Certifying the spin gap of a C₁₀H₆ dication with three squares in the Hubbard model

The neutral parent is C₁₀H₆, with the SMILES C=C1C(=C)C2=C1C1=C2C=C1. Its 10 carbons, numbered in that order, have one π orbital each, and the 12 bonds are 1–2–3–4, 5–6–7–8–9–10, 2–6, 3–5, 5–8 and 7–10. The Hamiltonian is H = −t Σ hᵢⱼ + U Σ nᵢ↑nᵢ↓, where hᵢⱼ = Σσ (c†ᵢσ cⱼσ + h.c.) hops along a bond. Here t = 1 and U = 1.5, so energies are in units of t.

For eight π electrons in this finite lattice model, E(S) is the lowest energy with total spin S. Which spin lies lowest, and by how much?

Bounds are rounded outwards (lower ones down, upper ones up). Gaps and percentages come from the rounded numbers.

The Hückel levels are ±2.6825, ±1.8308, ±0.9190, ±0.7154 and ±0.3097, so eight free electrons close a shell below a gap of 0.4057. Atom by atom, the frontier orbitals are (0.32, 0.23, 0.23, 0.32, −0.39, −0.39, −0.12, −0.12, 0.42, 0.42) at −0.7154 and (0.39, 0.12, −0.12, −0.39, 0.23, −0.23, −0.42, 0.42, 0.32, −0.32) at −0.3097. The table has the first four of the five possible spins.

S | multiplets | free electrons | E(S) ≤ (Lanczos vector)
0 | 13,860 | −12.30 | −10.218
1 | 20,790 | −11.89 | −9.954
2 | 8,250 | −10.66 | −9.103
3 | 1,155 | −8.11 | −7.207

The trial states suggest Δ = E(1) − E(0) ≈ 0.264, but a positive lower bound on Δ needs a lower bound on E(1) above −10.218. We minimize ⟨H⟩ over moments for which ⟨A†B⟩ is a positive semidefinite matrix, and verify the dual solution in interval arithmetic. The sector enters as ⟨A†Z⟩ = 0 for Z = Σnᵢ − 8 and the total Sᶻ − S and S⁺, which annihilate a multiplet's top state. Moments are averaged over the symmetry (1↔4, 2↔3, 5↔6, 7↔8, 9↔10). Rung 0 draws A and B from 1, cᵢσ, nᵢ, nᵢ↑nᵢ↓, cᵢ↑cᵢ↓ and the spins Sᵢ, and each later rung adds a family, all together with adjoints, spin-rotated images and i ↔ j.

rung | added | moments | seconds | E(0) ≥ | E(1) ≥ | Δ ≥ | Δ ≤
0 | – | 180 and 325 | 0.5 | −12.296 | −11.890 | −1.672 | 2.342
1 | nᵢ↓cᵢ↑ on the 10 atoms | 250 and 465 | 0.6 | −10.649 | −10.368 | −0.150 | 0.695
2 | Sᶻᵢcⱼ↑ + S⁻ᵢcⱼ↓ on the 12 bonds | 568 and 1131 | 4.2 | −10.409 | −10.150 | 0.068 | 0.455
3 | Sᶻᵢcₖ↑ + S⁻ᵢcₖ↓ on the 14 pairs i, k two bonds apart | 1189 and 2523 | 26 | −10.341 | −10.089 | 0.129 | 0.387
4 | c†ᵢσ cⱼσ′ and cᵢσ cⱼσ′ on the 12 bonds | 1495 and 3327 | 47 | −10.336 | −10.082 | 0.136 | 0.382

Rung 2 is the first to prove Δ > 0, and the last bracket is 93% as wide as the expected gap. For the other spins, rung 1 without the condition on S⁺ gives E(S) ≥ −9.380 for all S ≥ 2. So the ground state is a singlet, and these bounds put every other spin at least 0.136 higher. The differences of each rung's two lower bounds, 0.281, 0.259, 0.252 and 0.254 from rung 1 on, are only estimates. At rung 2, a rotation-invariant mixture with only ⟨S²⟩ ≥ 2 has 568 moments and gives E(1) ≥ −10.409, a loss of 0.259. Keeping Sᶻ = 1 but dropping the condition on S⁺ gives −10.150, with no loss at these digits.

Some uncertified moments at rung 4, beside the symmetry-averaged trial states', are:

moment | S = 0, optimum | S = 0, trial | S = 1, optimum | S = 1, trial
⟨Sᶻ₁⟩ | 0.000 | 0.000 | 0.157 | 0.149
⟨Sᶻ₂⟩ | 0.000 | 0.000 | 0.023 | 0.011
⟨Sᶻ₅⟩ | 0.000 | 0.000 | 0.094 | 0.099
⟨Sᶻ₇⟩ | 0.000 | 0.000 | 0.090 | 0.089
⟨Sᶻ₉⟩ | 0.000 | 0.000 | 0.136 | 0.152
⟨h₁₂⟩ | 1.404 | 1.436 | 1.321 | 1.377
⟨h₂₃⟩ | 0.741 | 0.719 | 0.689 | 0.606
⟨h₂₆⟩ | 0.877 | 0.871 | 0.946 | 0.988
⟨h₅₆⟩ | 0.849 | 0.901 | 0.613 | 0.552
⟨h₅₈⟩ | 0.993 | 0.971 | 1.043 | 1.059
⟨h₇₈⟩ | 0.794 | 0.869 | 0.533 | 0.479
⟨h₇,₁₀⟩ | 0.832 | 0.751 | 1.060 | 1.109
⟨h₉,₁₀⟩ | 1.279 | 1.397 | 0.945 | 0.880
electrons per orbital at −0.9190 | 1.894 | 1.931 | 1.815 | 1.936
electrons per orbital at −0.7154 | 1.774 | 1.906 | 1.122 | 1.000
electrons per orbital at −0.3097 | 0.263 | 0.080 | 0.939 | 0.984
electrons per orbital at 0.3097 | 0.036 | 0.032 | 0.093 | 0.041

For other values of U the first rungs give these lower bounds on Δ.

U | E(0) ≤ | E(1) ≤ | difference | rung 1 | rung 2 | rung 3
1 | −10.831 | −10.531 | 0.300 | 0.074 | 0.192 | 0.228
2 | −9.678 | −9.442 | 0.236 | −0.367 | −0.049 | 0.034
4 | −8.093 | −7.929 | 0.164 | −1.073 | −0.413 | −0.271
8 | −6.540 | −6.442 | 0.098 | −1.782 | −0.752 | −0.561
16 | −5.483 | −5.448 | 0.035 | −2.203 | −0.962 | −0.739